Anticommutation bounds for Ising bonds with mixed axes on a 13-site fragment of the face-centred cubic lattice

With Pauli matrices X, Y, Z on 13 sites, H is the sum of
XᵢXⱼ on i–j = 5–8, 6–11, 7–12, 7–13
3ZᵢZⱼ on i–j = 1–3, 1–7, 1–9, 2–4, 2–7, 2–10, 3–5, 3–8, 3–9, 4–6, 4–10, 4–11, 7–9, 7–10, 9–12, 10–13
Bound its lowest eigenvalue E₀.

Bounds, including those on the stars' eigenvalues, are rounded outwards (lower ones down, upper ones up). Percentages come from the printed bounds.

The 20 terms alone give E₀ ≥ −4×1 − 16×3 = −52. If strings P anticommute in pairs, (Σ cP)² = Σ c². Split H into such groups, and add up their minima:
  X₅X₈ + 3Z₃Z₈ ≥ −√10
  X₆X₁₁ + 3Z₄Z₁₁ ≥ −√10
  X₇X₁₂ + 3Z₉Z₁₂ ≥ −√10
  X₇X₁₃ + 3Z₁₀Z₁₃ ≥ −√10
  the 12 terms left, one by one, ≥ −36
So E₀ ≥ −4×√10 − 12×3 ≥ −48.650.

Halving some terms between two groups does better:
  0.5X₅X₈ + 3Z₃Z₅ ≥ −√9.25
  0.5X₅X₈ + 3Z₃Z₈ ≥ −√9.25
  0.5X₆X₁₁ + 3Z₄Z₆ ≥ −√9.25
  0.5X₆X₁₁ + 3Z₄Z₁₁ ≥ −√9.25
  0.5X₇X₁₂ + 3Z₁Z₇ ≥ −√9.25
  0.5X₇X₁₂ + 3Z₇Z₉ ≥ −√9.25
  0.5X₇X₁₃ + 3Z₂Z₇ ≥ −√9.25
  0.5X₇X₁₃ + 3Z₁₀Z₁₃ ≥ −√9.25
  the 8 terms left, one by one, ≥ −24
So E₀ ≥ −8×√9.25 − 8×3 ≥ −48.332.

Or split H into stars, each with half of each of one site's bonds. Their lowest eigenvalues are at least −4.5 for {1,2}, −6 for {3,4,9,10}, −1.582 for {5,6,8,11,12,13} and −6.083 for {7}, so E₀ ≥ −48.575.

From above, take a stabilizer state with Z₁Z₃ = Z₁Z₇ = Z₂Z₄ = Z₂Z₇ = Z₃Z₅ = Z₃Z₈ = Z₃Z₉ = Z₄Z₆ = Z₄Z₁₀ = Z₄Z₁₁ = Z₉Z₁₂ = Z₁₀Z₁₃ = −1. Then Z₇Z₉ = Z₁Z₃·Z₁Z₇·Z₃Z₉ = −1, Z₇Z₁₀ = Z₂Z₄·Z₂Z₇·Z₄Z₁₀ = −1, Z₁Z₉ = Z₁Z₃·Z₃Z₉ = +1 (frustrated) and Z₂Z₁₀ = Z₂Z₄·Z₄Z₁₀ = +1 (frustrated). The other 4 terms average 0, as each anticommutes with one of these (X₅X₈ with Z₃Z₅, X₆X₁₁ with Z₄Z₆, X₇X₁₂ with Z₁Z₇, X₇X₁₃ with Z₁Z₇). So E₀ ≤ −14×3 + 2×3 = −36.

A Lanczos vector on 8192 states certifies E₀ ≤ −36.23241. Relative to that upper bound, the groups are 33% off, the stars 34% and the stabilizer state 0.64%. A moment bound minimizes ⟨H⟩ requiring only ⟨O†O⟩ ≥ 0, for O in the span of 1 and:
  the 39 single Paulis (37 moments after symmetry): E₀ ≥ −40.001, 10% off
  the 20 terms, knowing only which anticommute (Lovász): E₀ ≥ −48.277, 33% off
  the terms, with their true products (77 moments): E₀ ≥ −36.277, 0.12% off
  + all strings on a site or bond (173 moments, 0.1 s): E₀ ≥ −36.2325, <0.001% off
  + products of touching terms (327 moments, 0.2 s): E₀ ≥ −36.2325, <0.001% off
  + products of any two terms (1117 moments, 3 s): E₀ ≥ −36.2325, <0.001% off

Uncertified means of each type of term:
term | Lovász | last relaxation | a ground state
XX | −0.137 | −0.116 | −0.116
ZZ | −0.994 | −0.745 | −0.745